Contact forces on a line: energy bounds for AAAABBB with masses 3 : 1

Particles on a continuous line, at zero total momentum, have H = Σpᵢ²/2mᵢ − Σgᵢⱼ δ(xᵢ − xⱼ), with ħ = 1, masses m_A = 3 and m_B = 1, and couplings g_AA = 1, g_AB = 3 and g_BB = 1. Like particles are bosons. Bound the bottom E of the spectrum of AAAABBB, and test its stability.

Bounds given as decimals are rounded outwards (lower ones down, upper ones up), and decimal values of ε down. Percentages come from the printed numbers.

Pairs. If the kinetic energy is shared out as Σaᵢⱼpᵢⱼ², with pᵢⱼ conjugate to xᵢ − xⱼ, each attractive pair contributes at least −g²/4a. With μ the reduced mass, the naive a = 1/(12μ) drops the pairs' overall motion, and Hall and Post's a = (mᵢ + mⱼ)/(2μΣm) does not. Their optimized version also mixes spectators' momenta into each pᵢⱼ (particles are numbered alphabetically). Percentages are gaps to the best upper bound, relative to its size.
The attractive pairs AA, AB and BB get a = (1/18, 1/9, 1/6) and E ≥ 6 × (−9/2) + 12 × (−81/4) + 3 × (−3/2) = −549/2 (147%), or a = (2/15, 8/45, 2/15) and E ≥ 6 × (−15/8) + 12 × (−405/32) + 3 × (−15/8) = −675/4 (52%). With p₁₂ = (p₁ − p₂)/2, p₁₅ = (p₁ − p₅)/2 + (11/86)(p₂ + p₃ + p₄) + (15/86)(p₆ + p₇) and p₅₆ = (p₅ − p₆)/2, the shares can be a = (0.06870, 0.2358, 0.09455), rounded down, and E ≥ −144.3 (30%).

Orderings. Cut space into the orderings of the particles, and split each contact's g into shares y and y′ for the two orderings that meet there. In one ordering, give the particles numbers u that step up by y from left to right. Completing the squares |∂ᵢΨ + 2mᵢuᵢΨ|², with Σmu shifted to 0, absorbs those shares and leaves the energy ε = −2[Σmu² − (Σmu)²/Σm], so E ≥ min ε. One choice is y = g/2. Another is Barta's, 2mᵢuᵢ = −∂ᵢ ln ψ for ψ = exp(−Σκᵢⱼ|xᵢ − xⱼ|) with κ = μg, and then ε is ψ's local energy. Mirror images are counted together.
Here κ = 3/2 (AA), 9/4 (AB) and 1/2 (BB).
ordering | ε for y = g/2 | 2mu from ψ | its ε
AAAABBB | −224/5 | −45/4, −33/4, −21/4, −9/4, 8, 9, 10 | −1283/8
AAABABB | −1867/15 | −45/4, −33/4, −21/4, 7/2, 9/4, 9, 10 | −269/2
AAABBAB | −1732/15 | −45/4, −33/4, −21/4, 7/2, 9/2, 27/4, 10 | −887/8
AAABBBA | −521/5 | −45/4, −33/4, −21/4, 7/2, 9/2, 11/2, 45/4 | −179/2
AABAABB | −124 | −45/4, −33/4, −1, −3/4, 9/4, 9, 10 | −995/8
AABABAB | −1131/5 | −45/4, −33/4, −1, −3/4, 9/2, 27/4, 10 | −403/4
AABABBA | −3172/15 | −45/4, −33/4, −1, −3/4, 9/2, 11/2, 45/4 | −635/8
AABBAAB | −124 | −45/4, −33/4, −1, 0, 15/4, 27/4, 10 | −743/8
AABBABA | −3127/15 | −45/4, −33/4, −1, 0, 15/4, 11/2, 45/4 | −143/2
AABBBAA | −124 | −45/4, −33/4, −1, 0, 1, 33/4, 45/4 | −527/8
ABAAABB | −1447/15 | −45/4, −11/2, −15/4, −3/4, 9/4, 9, 10 | −130
ABAABAB | −2728/15 | −45/4, −11/2, −15/4, −3/4, 9/2, 27/4, 10 | −851/8
ABAABBA | −169 | −45/4, −11/2, −15/4, −3/4, 9/2, 11/2, 45/4 | −85
ABABAAB | −3127/15 | −45/4, −11/2, −15/4, 0, 15/4, 27/4, 10 | −197/2
ABABABA | −306 | −45/4, −11/2, −15/4, 0, 15/4, 11/2, 45/4 | −617/8
ABBAAAB | −1492/15 | −45/4, −11/2, −9/2, 3/4, 15/4, 27/4, 10 | −851/8
BAAAABB | −628/15 | −10, −27/4, −15/4, −3/4, 9/4, 9, 10 | −1211/8
BAAABAB | −1657/15 | −10, −27/4, −15/4, −3/4, 9/2, 27/4, 10 | −511/4
BAABAAB | −124 | −10, −27/4, −15/4, 0, 15/4, 27/4, 10 | −959/8
Halving is limited by ABABABA, where u = (0, 3/2, 3, 9/2, 6, 15/2, 9) and E ≥ −2[1827/4 − (135/2)²/15] = −306 (175%). Barta's choice is limited by AAAABBB, and gives E ≥ −1283/8 (44%).

Best shares. Maximizing min ε, with y + y′ ≥ g at each contact, is a convex problem, whose solution is rounded here. The last column compares its multipliers with the orderings' probabilities in the best one-term trial state, each rounded so that they add up to 1.
ordering | y | ε | probability
AAAABBB | 0.5, 0.5, 0.5, 3.41, 0.5, 0.5 | −112.8 | 0.057 / 0.047
AAABABB | 0.5, 0.5, 2.13, −0.41, 3.02, 0.5 | −112.5 | 0.058 / 0.051
AAABBAB | 0.5, 0.5, 2.3, 0.5, −0.02, 2.7 | −112.5 | 0.048 / 0.048
AAABBBA | 0.5, 0.5, 2.45, 0.5, 0.5, 0.3 | −112.7 | 0.027 / 0.033
AABAABB | 0.5, 0.92, 0.87, 0.5, 3.15, 0.5 | −112.9 | 0.063 / 0.058
AABABAB | 0.5, 1.04, 0.7, 1.83, −0.15, 2.8 | −112.9 | 0.053 / 0.055
AABABBA | 0.5, 1.16, 0.55, 2.02, 0.5, 0.2 | −112.7 | 0.030 / 0.038
AABBAAB | 0.5, 1.17, 0.5, 1.17, 0.5, 2.93 | −112.6 | 0.049 / 0.055
AABBABA | 0.5, 1.29, 0.5, 0.98, 1.61, 0.07 | −112.8 | 0.029 / 0.038
AABBBAA | 0.5, 1.39, 0.5, 0.5, 1.39, 0.5 | −112.5 | 0.012 / 0.016
ABAAABB | −0.25, 2.08, 0.5, 0.5, 3.24, 0.5 | −112.5 | 0.073 / 0.067
ABAABAB | −0.17, 1.96, 0.5, 1.96, −0.24, 2.86 | −112.4 | 0.063 / 0.064
ABAABBA | −0.08, 1.84, 0.5, 2.16, 0.5, 0.14 | −112.8 | 0.036 / 0.044
ABABAAB | −0.09, 1.83, 0.69, 1.04, 0.5, 3 | −113.0 | 0.060 / 0.064
ABABABA | 0, 1.71, 0.84, 0.84, 1.71, 0 | −112.6 | 0.018 / 0.022
ABBAAAB | 0.05, 0.5, 2.31, 0.5, 0.5, 3.08 | −112.9 | 0.060 / 0.064
BAAAABB | 3.25, 0.5, 0.5, 0.5, 3.35, 0.5 | −112.5 | 0.114 / 0.098
BAAABAB | 3.17, 0.5, 0.5, 2.11, −0.35, 2.95 | −112.6 | 0.101 / 0.092
BAABAAB | 3.09, 0.5, 0.89, 0.89, 0.5, 3.09 | −113.0 | 0.049 / 0.046
So E ≥ −113.0, and with six decimals in y, E ≥ −112.7 (1.3%, 0.2 s).

Upper bounds. The state exp(−Σ c × gap between neighbours) is continuous if each rate c depends only on the two groups that the gap separates, and an ordering then has weight Π1/c, as does its mirror image.
Barta's ψ has c = 45/4 (A|AAABBB), 10 (B|AAAABB), 39/2 (AA|AABBB), 67/4 (AB|AAABB), 19 (BB|AAAAB), 99/4 (AAA|ABBB), 41/2 (AAB|AABB), 85/4 (ABB|AAAB) and 27 (BBB|AAAA), and the weighted mean of its ε gives E ≤ −108.2. Rates (13, 9, 21, 18, 17, 25, 22, 22, 24) give −110.9, and a sum of six such terms gives −111.3 (9.5 s).

Result. The same method bounds the fragments, whose energies are the break-up thresholds. For the whole cluster, −112.7 ≤ E ≤ −111.3. The thresholds obey E(AAAABB) ≥ −71.0, E(AAABBB) ≥ −70.5, E(AAABB) + E(AB) ≥ −46.6 and E(AABBB) + E(AA) ≥ −38.7, and the rest are no lower than the last, so AAAABBB is stable by at least 40.